Certified bond orders and spin densities of the anion of o-xylylene in the Pariser–Parr–Pople model

The neutral parent is C₈H₈, with the SMILES C=C1C=CC=CC1=C. Its eight carbons, numbered in that order, have one π orbital each, and the eight bonds are 1–2–…–8 and 2–7. The Hamiltonian is H = −Σ tᵢⱼhᵢⱼ + U Σ nᵢ↑nᵢ↓ + Σ Vᵢⱼ(nᵢ − 1)(nⱼ − 1), where hᵢⱼ = Σσ (c†ᵢσ cⱼσ + h.c.) hops along a bond. The hopping tᵢⱼ is 2.2 eV on 2–3, 2–7, 4–5 and 6–7, and 2.6 eV on the other bonds, with U = 11.26 eV. The geometry is idealized as flat, with bonds of 1.4 Å, regular rings and radial bonds from the rings. The last sum has each pair of atoms once. At r Å apart, Vᵢⱼ is Ohno's form U/√(1 + (Ur/14.4)²) rounded to 0.01 eV, which at the shortest distances gives 7.59 eV at 1.40 Å, 5.25 eV at 2.425 Å and 4.68 eV at 2.80 Å.

Consider the lowest state of this finite lattice model with nine π electrons and total spin S = Sᶻ = 1/2, or the equal mixture if there are several. We bound its expectation values of 12 local operators X, such as h₁₂, Sᶻ₁, n₂↑n₂↓ and S₁·S₂. A bond's order is ⟨hᵢⱼ⟩/2.

Bounds are rounded outwards (lower ones down, upper ones up, after a tiny safety margin that can shift even round values). Ratios and percentages come from the printed numbers.

The Hückel levels are ±5.174, ±3.144, ±2.974 and ±0.944 eV, so nine free electrons leave an open shell, with one in the orbital at 0.944 eV. Atom by atom, the frontier orbital is (0.52, −0.19, −0.34, 0.28, 0.28, −0.34, −0.19, 0.52) at 0.944 eV. A Lanczos vector of spin 1/2 over 3920 determinants shows that the lowest doublet has ⟨H⟩ ≤ −7.9396 eV, against −7.0513 eV for the best determinant found, a correlation energy of 0.8883 eV. So that doublet's ⟨X⟩ lies between the least and greatest values over all moments that obey its ceiling on ⟨H⟩, make ⟨A†B⟩ a positive semidefinite matrix, and have ⟨A†Z⟩ = 0 for Z = Σnᵢ − 9 and the total Sᶻ − 1/2 and S⁺. They are also invariant under the symmetry (1↔8, 2↔7, 3↔6, 4↔5). A and B run over 1, cᵢσ, nᵢ, nᵢ↑nᵢ↓, cᵢ↑cᵢ↓ and the spins Sᵢ and the families below, together with adjoints, spin-rotated images and i ↔ j.

level | added | moments | ⟨H⟩ ≥ | room under the ceiling | room/correlation energy | seconds for all X
1 | nᵢ↓cᵢ↑ on the 8 atoms | 296 | −11.2164 | 3.2768 | 369% | 3.2
2 | c†ᵢσ cⱼσ′ and cᵢσ cⱼσ′ on the 8 bonds | 758 | −9.0047 | 1.0651 | 120% | 15
3 | Sᶻᵢcⱼ↑ + S⁻ᵢcⱼ↓ on the 8 bonds; nᵢcⱼ↑ on the 8 bonds | 1462 | −8.5188 | 0.5792 | 65% | 63
4 | stationarity conditions, ⟨[H, A†B]⟩ = 0, true of any eigenstate, for A and B of the form cᵢ↑ or nᵢ↓cᵢ↑ | 1558 | −8.5115 | 0.5719 | 64% | 77

Each end of each interval on ⟨X⟩ has its own verified certificate.

X | free electrons | level 1 | level 2 | level 3 | level 4 | symmetry-averaged trial state
h₁₂ | 1.469 | [0.32, 1.98] | [0.82, 1.79] | [0.994, 1.711] | [1.029, 1.653] | 1.434
h₂₃ | 0.952 | [−0.18, 1.75] | [0.42, 1.43] | [0.526, 1.301] | [0.563, 1.281] | 0.902
h₂₇ | 0.774 | [−0.66, 1.82] | [0.10, 1.43] | [0.252, 1.257] | [0.289, 1.199] | 0.713
h₃₄ | 1.469 | [0.25, 1.98] | [0.81, 1.80] | [0.934, 1.708] | [0.941, 1.699] | 1.424
h₄₅ | 1.073 | [−0.60, 1.97] | [0.26, 1.69] | [0.455, 1.554] | [0.460, 1.538] | 1.023
h₁₂ − h₂₇ | 0.695 | [−1.31, 2.28] | [−0.47, 1.52] | [−0.155, 1.345] | [−0.060, 1.266] | 0.721
Sᶻ₁ | 0.134 | [−0.24, 0.35] | [−0.10, 0.32] | [−0.043, 0.291] | [0.014, 0.254] | 0.162
Sᶻ₂ | 0.018 | [−0.23, 0.32] | [−0.14, 0.19] | [−0.117, 0.144] | [−0.070, 0.081] | −0.016
n₁↑n₁↓ | 0.384 | [0.00, 0.75] | [0.07, 0.55] | [0.130, 0.487] | [0.175, 0.411] | 0.319
n₂↑n₂↓ | 0.268 | [0.00, 0.63] | [0.06, 0.44] | [0.096, 0.371] | [0.128, 0.324] | 0.221
S₁·S₂ | −0.199 | [−0.66, 0.66] | [−0.49, −0.03] | [−0.418, −0.101] | [−0.403, −0.110] | −0.268
S₂·S₇ | −0.056 | [−0.66, 0.66] | [−0.38, 0.20] | [−0.259, 0.070] | [−0.250, 0.070] | −0.059

No level proves that bond 1–2 has a higher order than 2–7, that the interaction lowers ⟨n₂↑n₂↓⟩, that the interaction lowers ⟨S₁·S₂⟩ or that the spin density on atom 2 is negative, as in the trial state. Subtracting level 4's intervals of h₁₂ and h₂₇ would give [−0.170, 1.364], 1.16 times as wide as bounding the difference itself. Stationarity narrows the intervals by 2% for h₄₅ up to 42% for Sᶻ₂.

A worse trial state raises the ceiling. At level 3 the interval for h₂₇ then grows like this:

ceiling raised by | room | interval | width/√room
0 | 0.5792 | [0.252, 1.257] | 1.3
0.6 | 1.1792 | [−0.022, 1.438] | 1.3
2 | 2.5792 | [−0.488, 1.691] | 1.4
9 | 9.5792 | [−1.625, 2.001] | 1.2

From the first row to the third, the width goes as the room to the power 0.52, near the ½ expected if the least energy at fixed ⟨X⟩ is quadratic in ⟨X⟩.